Three-spin clusters in a Heisenberg magnet on a graph of eight sites and eight bonds

Site i has spin sᵢ and spin vector Sᵢ (ħ = 1). Enclose the lowest eigenvalue E₀ of
  (a) H = −S₁·S₂ + 3S₂·S₃ − S₂·S₄ − S₃·S₅ + 2S₄·S₆ + 2S₅·S₇ + 2S₅·S₈ + 2S₆·S₈, with all spins 1/2
  (b) H = S₁·S₂ + S₂·S₃ + 5S₂·S₄ + S₃·S₅ + 5S₄·S₆ + S₅·S₇ + 5S₅·S₈ + 5S₆·S₈, with all spins 1/2
  (c) H = −S₁·S₂ + 4S₂·S₃ + 4S₂·S₄ + S₃·S₅ + S₄·S₆ + 4S₅·S₇ + S₅·S₈ + S₆·S₈, with all spins 1/2

Bounds are rounded outwards (lower ones down, upper ones up). Percentages come from the rounded numbers as printed.

(a) Giving each term its own lowest eigenvalue, E₀ ≥ −9. On the doublets of three spins ½, the swaps 2Sᵢ·Sⱼ + ½ act as reflections in mirrors 60° apart. So a cluster with couplings u, v, w has the levels −(u + v + w)/4 ± R/2, with R² = u² + v² + w² − uv − uw − vw, and a quartet at (u + v + w)/4. Split H into these parts:
  −S₁·S₂ + S₂·S₃ has R² = 1 + 1 + 1 = 3, minimum −√3/2
  S₂·S₃ − S₂·S₄ has R² = 3, minimum −√3/2
  S₂·S₃ − S₃·S₅ has R² = 3, minimum −√3/2
  2S₄·S₆ + 2S₆·S₈ has R² = 4 + 4 − 4 = 4, minimum −2
  2S₅·S₇ + 2S₅·S₈ has R² = 4, minimum −2
The shared terms add up: 1 + 1 + 1 = 3 for S₂·S₃. So E₀ ≥ −4 − 3√3/2 ≥ −6.5981.

For an upper bound, take a − b − c, where a = (1,4)(2,3)(5,7)(6,8), b = (1,7)(2,3)(4,6)(5,8), c = (1,8)(2,3)(4,6)(5,7) are products of singlets (↑↓ − ↓↑)/√2. Between two of them, Sᵢ·Sⱼ is −3/4 or 3/4 times the overlap if their bonds link i to j in an odd or even number of steps, and otherwise 0. So
  ⟨a|H|a⟩ = (3/4)(−3 − 2 − 2) = −21/4
  ⟨a|b⟩ = −1/4, ⟨a|H|b⟩ = (−3/16)(−3 − 2 − 2 − 2 − 2) = 33/16
  ⟨a|c⟩ = −1/2, ⟨a|H|c⟩ = (−3/8)(−3 − 2 − 2 − 2) = 27/8
  ⟨b|H|b⟩ = (3/4)(−3 − 2 − 2) = −21/4
  ⟨b|c⟩ = 1/2, ⟨b|H|c⟩ = (3/8)(−3 − 2 − 2 − 2) = −27/8
  ⟨c|H|c⟩ = (3/4)(−3 − 2 − 2) = −21/4
and ⟨H⟩ = [−21/4 − 2·(33/16) − 2·(27/8) − 21/4 + 2·(−27/8) − 21/4]/[1 − 2·(−1/4) − 2·(−1/2) + 1 + 2·(1/2) + 1] = −267/44 ≤ −6.0681.

Hence −6.5981 ≤ E₀ ≤ −6.0681, a gap of 8.7% of the trial energy's depth below the spectrum's mean (at 0). Numerically (uncertified) E₀ ≈ −6.2731, so the lower bound has 61% of the slack.

(b) Term by term, E₀ ≥ −18. Split H into these parts:
  S₁·S₂ + S₂·S₃ has R² = 1 + 1 − 1 = 1, minimum −1
  5S₂·S₄ + 5S₄·S₆ has R² = 25 + 25 − 25 = 25, minimum −5
  S₃·S₅ + S₅·S₇ has R² = 1, minimum −1
  5S₅·S₈ + 5S₆·S₈ has R² = 25, minimum −5
So E₀ ≥ −12.

For an upper bound, take 2a + 2b + c, where a = (1,7)(2,3)(4,6)(5,8), b = (1,7)(2,4)(3,5)(6,8), c = (1,7)(2,4)(3,6)(5,8). So
  ⟨a|H|a⟩ = (3/4)(−1 − 5 − 5) = −33/4
  ⟨a|b⟩ = 1/4, ⟨a|H|b⟩ = (3/16)(−1 − 5 − 1 − 5 − 5 − 5) = −33/8
  ⟨a|c⟩ = 1/2, ⟨a|H|c⟩ = (3/8)(−1 − 5 − 5 − 5) = −6
  ⟨b|H|b⟩ = (3/4)(−5 − 1 − 5) = −33/4
  ⟨b|c⟩ = 1/2, ⟨b|H|c⟩ = (3/8)(−5 − 1 − 5 − 5) = −6
  ⟨c|H|c⟩ = (3/4)(−5 − 5) = −15/2
and ⟨H⟩ = [4·(−33/4) + 8·(−33/8) + 4·(−6) + 4·(−33/4) + 4·(−6) − 15/2]/[4 + 8·(1/4) + 4·(1/2) + 4 + 4·(1/2) + 1] = −103/10 = −10.3.

Hence −12 ≤ E₀ ≤ −10.3, a gap of 17% of the trial energy's depth below the spectrum's mean (at 0). Numerically E₀ ≈ −10.6772, so the lower bound has 78% of the slack.

(c) Term by term, E₀ ≥ −49/4. Split H into these parts:
  −S₁·S₂ ≥ −1/4
  4S₂·S₃ + 4S₂·S₄ has R² = 16 + 16 − 16 = 16, minimum −4
  S₃·S₅ + 2S₅·S₇ has R² = 1 + 4 − 2 = 3, minimum −3/4 − √3/2
  S₄·S₆ + S₆·S₈ has R² = 1, minimum −1
  2S₅·S₇ + S₅·S₈ has R² = 4 + 1 − 2 = 3, minimum −3/4 − √3/2
Here 2 + 2 = 4 for S₅·S₇. So E₀ ≥ −27/4 − √3 ≥ −8.4821.

For an upper bound, take the state with
  S₃ + S₄ (spin 1) and S₁ + S₂ (spin 1) coupled to spin 0, with scalar product −2
  the singlets S₅·S₇ = S₆·S₈ = −3/4
In a group of sites at its largest spin p, Sᵢ acts as sᵢ/p times the group's spin, and an inner bond gives sᵢsⱼ. A bond between separate factors of the state gives ⟨Sᵢᶻ⟩⟨Sⱼᶻ⟩. This gives ⟨H⟩ = −1/4 + 4·(−1/2) + 4·(−1/2) + 4·(−3/4) − 3/4 = −8.

Hence −8.4821 ≤ E₀ ≤ −8, a gap of 6.0% of the trial energy's depth below the spectrum's mean (at 0). Numerically E₀ ≈ −8.2047, so the lower bound has 58% of the slack.